A ladder of bounds on the lowest ¹A₁, ³B₂ and ¹B₂ levels of He₂H₃⁵⁺ (zigzag, R = 1.5 bohr)

Two electrons move in the continuum around fixed nuclei: He(1), H(1), H(2), H(3) and He(2) form a planar zigzag with bonds R and angles of 120°, where R = 1.5. In atomic units Ĥ = h₁ + h₂ + 1/r₁₂, with h = −∇²/2 − 2/r_He(1) − 1/r_H(1) − 1/r_H(2) − 1/r_H(3) − 2/r_He(2). Energies omit the nuclear repulsion, 2·1/1.5 + 2·2/1.5 + 1/2.598 + 2·2/2.598 + 2·2/3.969 + 4/5.196 ≈ 7.702. The point group is C2v, with He(1) at (0, −2.60, −0.21), H(1) at (0, −1.30, 0.54) and H(2) at (0, 0, −0.21) and the others placed by symmetry. In each of the sectors ¹A₁ (totally symmetric), ³B₂ (transforming like y) and ¹B₂, the levels are E₀ ≤ E₁ ≤ …, with each multiplet counted once. Enclose E₀.

Bounds are rounded outwards (lower ones and ρ down, upper ones up). Percentage gaps come from the printed numbers.

The simplest bound unites the centres. With the hydrogen-like g_A = −∇²/2 − 7/r_A, h = (2/7)g_He(1) + (1/7)g_H(1) + (1/7)g_H(2) + (1/7)g_H(3) + (2/7)g_He(2), so dropping the repulsion and filling each g's shells gives at least −49 for singlets (1s²) and −30.625 for triplets (1s 2s). The states of h below −1.07 are counted by the eigenvalues above 1 of its Birman–Schwinger kernel. Expanding that in 1925 Sturmians, with a bound on the rest, shows that eigenvalue number 29 is at most 0.988, so there are only 28: 11×a₁ + 8×b₂ + 5×b₁ + 4×a₂. Gaussian orbitals |i⟩ approximate those, and a₁ + b₂ + a₂ more allow for correlation. Bounds on their residuals prove h ≥ Σ eᵢ|i⟩⟨i| − 1.07(1 − P), where P projects on all 31. These are the main ones used below, with their radius about the centre of charge, their mean inverse distance from each kind of centre (which shows where they sit) and their e:

orbital | √⟨r²⟩ | ⟨1/r_He(1)⟩ | ⟨1/r_H(1)⟩ | ⟨1/r_H(2)⟩ | e
1a₁ | 2.36 | 0.93 | 0.60 | 0.53 | −3.826
1b₂ | 2.51 | 1.02 | 0.55 | 0.43 | −3.785
2a₁ | 1.73 | 0.59 | 0.67 | 1.04 | −3.252
2b₂ | 2.05 | 0.60 | 0.84 | 0.61 | −2.669
3a₁ | 2.0 | 0.40 | 0.62 | 0.73 | −2.384

¹A₁ has 12·13/2 (a₁⊗a₁) + 9·10/2 (b₂⊗b₂) + 5·6/2 (b₁⊗b₁) + 5·6/2 (a₂⊗a₂) = 153 configurations. ³B₂ has 12·9 (a₁⊗b₂) + 5·5 (b₁⊗a₂) = 133 configurations. ¹B₂ has 12·9 (a₁⊗b₂) + 5·5 (b₁⊗a₂) = 133 configurations. Without repulsion a configuration has its bare energy, the sum of its e. A state with an electron outside P is only known to lie above −3.826 − 1.07 = −4.896, a ceiling on every bound from these orbitals. Bazley's projection restores part of the repulsion: by Cauchy–Schwarz, 1/r₁₂ is at least the operator that is (Q r₁₂ Q)⁻¹ on a set Q of configurations and 0 elsewhere, so that replacement lowers every level.

Alone in Q, a configuration is lifted by 1/⟨r₁₂⟩, which is less than its true ⟨1/r₁₂⟩, while the others stay at their bare energies. The lowest few are:

sector | configuration | bare | ⟨r₁₂⟩ | bare + 1/⟨r₁₂⟩ | ⟨1/r₁₂⟩
¹A₁ | (1a₁)² | −3.826 − 3.826 = −7.652 | 2.853 | −7.30 | 0.636
¹A₁ | (1b₂)² | −3.785 − 3.785 = −7.570 | 2.973 | −7.23 | 0.691
¹A₁ | 1a₁ 2a₁ | −3.826 − 3.252 = −7.078 | 2.476 | −6.67 | 0.662
¹A₁ | (2a₁)² | −3.252 − 3.252 = −6.504 | 2.140 | −6.04 | 0.684
³B₂ | 1a₁ 1b₂ | −3.826 − 3.785 = −7.611 | 4.544 | −7.39 | 0.234
³B₂ | 1b₂ 2a₁ | −3.785 − 3.252 = −7.037 | 3.023 | −6.71 | 0.405
³B₂ | 1a₁ 2b₂ | −3.826 − 2.669 = −6.495 | 2.843 | −6.14 | 0.451
³B₂ | 1b₂ 3a₁ | −3.785 − 2.384 = −6.169 | 3.005 | −5.84 | 0.399
¹B₂ | 1a₁ 1b₂ | −3.826 − 3.785 = −7.611 | 1.297 | −6.84 | 1.08
¹B₂ | 1b₂ 2a₁ | −3.785 − 3.252 = −7.037 | 2.496 | −6.64 | 0.608
¹B₂ | 1a₁ 2b₂ | −3.826 − 2.669 = −6.495 | 2.688 | −6.12 | 0.637
¹B₂ | 1b₂ 3a₁ | −3.785 − 2.384 = −6.169 | 2.963 | −5.83 | 0.445

With Q made of all configurations of the lowest orbitals (52 s in all), each sector's first two levels are bounded as follows:

orbitals | size of Q in ¹A₁ | E₀ ≥ | E₁ ≥ | size of Q in ³B₂ | E₀ ≥ | E₁ ≥ | size of Q in ¹B₂ | E₀ ≥ | E₁ ≥
1 | 1 | −7.570 | −7.302 | 0 | −7.611 | −7.037 | 0 | −7.611 | −7.037
2 | 2 | −7.393 | −7.078 | 1 | −7.391 | −7.037 | 1 | −7.037 | −6.841
3 | 4 | −7.388 | −6.859 | 2 | −7.386 | −6.685 | 2 | −6.874 | −6.522
4 | 6 | −7.387 | −6.855 | 4 | −7.385 | −6.667 | 4 | −6.865 | −6.515
6 | 10 | −7.387 | −6.852 | 6 | −7.385 | −6.667 | 6 | −6.863 | −6.514
9 | 18 | −7.387 | −6.848 | 13 | −7.385 | −6.664 | 13 | −6.858 | −6.512
13 | 35 | −7.386 | −6.838 | 26 | −7.384 | −6.662 | 26 | −6.849 | −6.502
28 | 127 | −7.386 | −6.833 | 108 | −7.384 | −6.660 | 108 | −6.844 | −6.494
29 | 139 | −7.386 | −6.833 | 116 | −7.384 | −6.660 | 116 | −6.844 | −6.493
31 | 153 | −7.386 | −6.831 | 133 | −7.384 | −6.660 | 133 | −6.842 | −6.491

For a normalized ψ of K symmetrized correlated Gaussians, λ = ⟨Ĥ⟩ is an upper bound and r = (Ĥ − λ)ψ is the residual. If λ < ρ ≤ E₁, then (Ĥ − E₀)(Ĥ − ρ) ≥ 0, which gives Temple's E₀ ≥ λ − ‖r‖²/(ρ − λ). Even with half its kinetic energy, h is certified to stay above −7.6. So with T the electrons' kinetic energy and any s > 0, Ĥ + c ≥ (T + s)/2 for c = 15.2 + s/2. Dividing the product by Ĥ + c discounts the residual's short wavelengths, and gives the weighted bound E₀ ≥ λ − μ(ρ + c)/(ρ − λ) for a certified μ ≥ 2⟨r|(T + s)⁻¹|r⟩. Both norms are rounded up far enough to cover the rounding of λ.

¹A₁ has ρ = −6.831, s = 5 and c = 17.7:

K | λ | ‖r‖² | μ | Temple's bound | weighted bound | seconds
4 | −7.303 | 5.42 | 0.0874 | −18.8 | −9.316 | 0.2
8 | −7.353 | 3.35 | 0.0267 | −13.78 | −7.909 | 0.3
16 | −7.366 | 2.24 | 0.00829 | −11.56 | −7.535 | 0.7
32 | −7.3703 | 1.12 | 0.00186 | −9.45 | −7.4078 | 1.9
64 | −7.37116 | 0.515 | 0.000272 | −8.325 | −7.37664 | 7.5
128 | −7.371272 | 0.247 | 3.70×10⁻⁵ | −7.829 | −7.372017 | 21
256 | −7.3712852 | 0.0723 | 4.01×10⁻⁶ | −7.506 | −7.3713659 | 81

In the last row ρ − λ = 0.5402852, so the weighted bound subtracts 4.01×10⁻⁶·10.869/0.5402852 ≤ 0.0000807.

³B₂ has ρ = −6.66, s = 5 and c = 17.7:

K | λ | ‖r‖² | μ | Temple's bound | weighted bound | seconds
4 | −7.303 | 5.42 | 0.0872 | −15.74 | −8.801 | 0.1
8 | −7.352 | 3.35 | 0.0260 | −12.20 | −7.767 | 0.3
16 | −7.365 | 2.01 | 0.00780 | −10.22 | −7.488 | 0.7
32 | −7.3687 | 1.08 | 0.00147 | −8.90 | −7.3916 | 1.8
64 | −7.36936 | 0.424 | 0.000190 | −7.968 | −7.37232 | 5.6
128 | −7.369446 | 0.192 | 2.15×10⁻⁵ | −7.641 | −7.369781 | 21
256 | −7.3694543 | 0.0767 | 3.14×10⁻⁶ | −7.478 | −7.3695032 | 93

In the last row ρ − λ = 0.7094543, so the weighted bound subtracts 3.14×10⁻⁶·11.04/0.7094543 ≤ 0.0000489.

¹B₂ has ρ = −6.491, s = 5 and c = 17.7:

K | λ | ‖r‖² | μ | Temple's bound | weighted bound | seconds
4 | −6.656 | 4.90 | 0.177 | −36.4 | −18.681 | 0.3
8 | −6.742 | 3.61 | 0.0761 | −21.2 | −10.141 | 0.6
16 | −6.780 | 2.80 | 0.0295 | −16.47 | −7.925 | 1.3
32 | −6.793 | 1.38 | 0.00660 | −11.37 | −7.038 | 3.0
64 | −6.7964 | 0.661 | 0.00117 | −8.97 | −6.8394 | 7.3
128 | −6.79690 | 0.306 | 0.000151 | −7.80 | −6.80244 | 24
256 | −6.796963 | 0.120 | 1.96×10⁻⁵ | −7.190 | −6.797682 | 90

In the last row ρ − λ = 0.305963, so the weighted bound subtracts 1.96×10⁻⁵·11.209/0.305963 ≤ 0.000719.

Here are the lower bounds together. In brackets is each one's gap to the best upper bound, relative to the ionization energy (the ion's ground energy, from a separate trial function, less this level's upper bound: −3.820 + 7.371 = 3.551 for ¹A₁, −3.820 + 7.369 = 3.549 for ³B₂, −3.820 + 6.796 = 2.976 for ¹B₂).

method | ¹A₁ | ³B₂ | ¹B₂
united centres | −49 (1172%) | −30.625 (655%) | −49 (1418%)
bare | −7.652 (7.9%) | −7.611 (6.8%) | −7.611 (27%)
Bazley, one configuration | −7.570 (5.6%) | −7.391 (0.61%) | −7.037 (8.1%)
Bazley, 31 orbitals | −7.386 (0.41%) | −7.384 (0.41%) | −6.842 (1.5%)
Temple | −7.506 (3.8%) | −7.478 (3.1%) | −7.190 (13%)
weighted | −7.3713659 (0.0023%) | −7.3695032 (0.0014%) | −6.797682 (0.024%)
E₀ ∈ | [−7.3713659, −7.3712852] | [−7.3695032, −7.3694543] | [−6.797682, −6.796963]

³B₂ − ¹A₁ is in [0.0017820, 0.0019116], and the first row whose bound on ³B₂ proves that order is "weighted". ¹B₂ − ¹A₁ is in [0.5736032, 0.5744029], and the first row whose bound on ¹B₂ proves that order is "Bazley, one configuration". Adding at least 7.702 for the centres puts ¹A₁ above 0.330, at least 4.330 above separated ground-state He⁺ + He⁺ + H⁺ + H⁺ + H⁺ (−2 − 2 = −4). Adding at least 7.702 for the centres puts ³B₂ above 0.332, at least 4.332 above separated ground-state He⁺ + He⁺ + H⁺ + H⁺ + H⁺. The lowest triplet is ³B₂, as the same methods give ³A₁ ≥ −6.699, ³B₁ ≥ −5.727 and ³A₂ ≥ −5.698. The last trial functions have these means, which are not bounds (Σ runs over the electrons, and equivalent centres are averaged):

state | kinetic energy | r₁₂ | 1/r₁₂ | Σ1/r_He(1) | Σ1/r_H(1) | Σ1/r_H(2)
¹A₁ | 3.562 | 4.66 | 0.227 | 1.998 | 1.123 | 0.923
³B₂ | 3.586 | 4.68 | 0.224 | 2.006 | 1.120 | 0.915
¹B₂ | 2.774 | 2.42 | 0.543 | 1.543 | 1.270 | 1.403